Frustrating spins 1 on a pair of butterflies linked at the wing tips

All 8 sites have spin s = 1. H = Σ J Sᵢ·Sⱼ over 12 bonds:
J = 2 on 1–4, 2–3, 3–7, 4–8
J = 1 on 1–3, 2–4, 5–6, 5–7, 5–8
J = x on 1–2, 6–7, 6–8
As x rises from 0, bound the first point x* at which the ground state's total spin changes.

Bounds are rounded outwards (lower ones down, upper ones up), and the intercepts and slopes of the states' lines are rounded up. Percentages come from the printed bounds.

Write H = A + xB. For x ≤ 0, Lieb–Mattis applies to the sublattices {1,2,6,7,8} and {3,4,5}, of spins 5×1 = 5 and 3×1 = 3, so S = 2. Let E be the lowest energy with S = 2, and F that of the other 8 sectors. Certified diagonalization (<0.1 s) gives, at x = 0:
S | multiplets | energy ≥ | slope ⟨B⟩ ≤
0 | 91 | −15.211 | −0.921
1 | 232 | −16.275 | 0.671
2 | 280 | −17.150 | 2.715
3 | 238 | −14.748 | 2.651
4 | 154 | −11.449 | 2.537
5 | 76 | −7.041 | 2.587
The 3 sectors left out have energy ≥ −1.565.

Split B into solvable pieces, with S(…) summing spins:
  S₆·S(7,8) ≥ −1×(2 + 1) = −3
  S₁·S₂ ≥ −1×(1 + 1) = −2
So B ≥ −3 − 2 = −5. By Weyl, F ≥ −16.275 − 5x while E's state at x = 0 gives E ≤ −17.149 + 2.715x, so x* ≥ 0.874/7.715 ≥ 0.113.

E and F are concave, so they lie above their chords and below their states' lines ⟨A⟩ + x⟨B⟩. The spin holds while one of E's lines is under F's chords, and has changed once one of F's lines is under E's chords. A coarse scan first finds the spin changed at x = 0.5, so start there.
x = 0.5: E ≥ −15.828 with line −17.102 + 2.55x, and F ≥ −16.112 (S = 1) with line −16.145 + 0.069x.
  −17.102 + 2.55x minus F's chord is −0.827 at 0 and 0.285 at 0.5, so x* ≥ 0.5×0.827/1.112 ≥ 0.371.
  −16.145 + 0.069x minus E's chord is 1.005 at 0 and −0.2825 at 0.5, so x* ≤ 0.5×1.005/1.2875 ≤ 0.391.
x = 0.38: E ≥ −16.1371 with line −17.1259 + 2.6025x, and F ≥ −16.1253 (S = 1) with line −16.1898 + 0.1702x.
  [0, 0.38] is safe: at worst, at 0.38, −16.136 < −16.126.
  −17.1259 + 2.6025x minus F's chord is −0.01165 at 0.38 and 0.28735 at 0.5, so x* ≥ 0.38 + 0.12×0.01165/0.299 ≥ 0.3846.
  −16.1898 + 0.1702x minus E's chord is 0.011976 at 0.38 and −0.2767 at 0.5, so x* ≤ 0.38 + 0.12×0.011976/0.288676 ≤ 0.3850.

So 0.3846 ≤ x* ≤ 0.3850. The width is 0.10% of the lower end, and Weyl's bound reached 29% of that end. To first order in x, S = 1 would cross at (−16.275 + 17.15)/(2.715 − 0.671) ≈ 0.428. Classical spins start to cant near 0.333. Further diagonalization finds a ground state with S = 1 at x = 0.386 and 0.5; S = 0 at x = 1 and 1.5; S = 1 at x = 2, 3 and 5; S = 2 at x = 10.